A Delsarte–Yudin test of the harmonic frame {0, 1, 3, 4, 6} modulo 9 as a ground state of 1/r⁶ on ℂP⁴

N = 9 pure states of a system with 5 levels act as classical particles. Unit vectors x and y have the distance r = √(1 − |⟨x,y⟩|²). The energy E sums 1/r⁶ over all 36 pairs, and E₀ is its minimum. The candidate is the states with amplitudes ω^(ja)/√5, where ω = exp(2πi/9), a runs over 0, 1, 3, 4, 6, and j = 0, …, 8.

Bounds are rounded outwards (lower ones down, upper ones up). Unlike other decimals, differences from a bound (also as percentages) use its printed value.

Among the a, the differences 1, 2, …, 4 modulo 9 occur 2, 2, 4, 2 times. So |Σ ω^(ja)|² = 1, 1, 7, 1 for j = 1, …, 4, and dividing by 25 gives the squared overlaps.

With t = |⟨x,y⟩|², a pair has f(t) = 1/(1 − t)³. The zonal polynomials of ℂP⁴ are P₁ = (5t − 1)/4, P₂ = (21t² − 12t + 1)/10, P₃ = (84t³ − 84t² + 21t − 1)/20, … Decimals are calculated from unrounded values, and then rounded.
t | partners n | f | P₁ | P₂ | P₃
1/25 | 6 | 15625/13824 | −1/5 | 173/3125 | −1129/78125
7/25 | 2 | 15625/5832 | 1/10 | −223/3125 | 1081/156250
So E/N = ½ Σ n f = 2265625/373248. The candidate's structure factors S_k = 1 + Σ n P_k are S₁ = 0, S₂ = 3717/3125, S₃ = 72432/78125, so it's a 1-design. Any configuration's S_k are sums of squares, and for h = Σ c_k P_k,
2E/N = 9c₀ − h(1) + Σ n (f − h) + Σ_(k≥1) c_k S_k.
A bound needs h ≤ f and c₁, c₂, … ≥ 0.

Interpolating f at its own 1/25, 1/25, 7/25, 7/25 gives Newton coefficients 15625/13824, 390625/110592, 12.173, 31.039, and h = 2.6087 + 11.081 P₁ + 15.257 P₂ + 7.3903 P₃. It proves E₀/N ≥ −6.43, and misses the candidate by (c₂S₂ + c₃S₃)/2 ≈ 12.5.

With S₁ = 0 the 8 partners have the mean t = 1/10, so Jensen's inequality suggests a tangent there. At t = 1/10, f = 1000/729 and f′ = 10000/2187, so the tangent is h = 4000/2187 + (8000/2187) P₁. The slack f − h = (100/2187)(t − 1/10)²(187 − 260t + 100t²)/(1 − t)³ is nonnegative on [0, 1). Hence E₀/N ≥ (9c₀ − h(1))/2 = (9 × 4000/2187 − 4000/729)/2, and
5.486 ≤ E₀/N ≤ 6.071.

These bounds differ by 0.585, which is 9.6% of the upper bound. Of the slack, 16.9% comes from t = 1/25 and 83.1% from t = 7/25. The candidate is not a ground state: numerical descent reaches a verified E/N ≤ 5.500, which is below the candidate's E/N by 0.570, or 97% of the gap. So 5.486 ≤ E₀/N ≤ 5.500.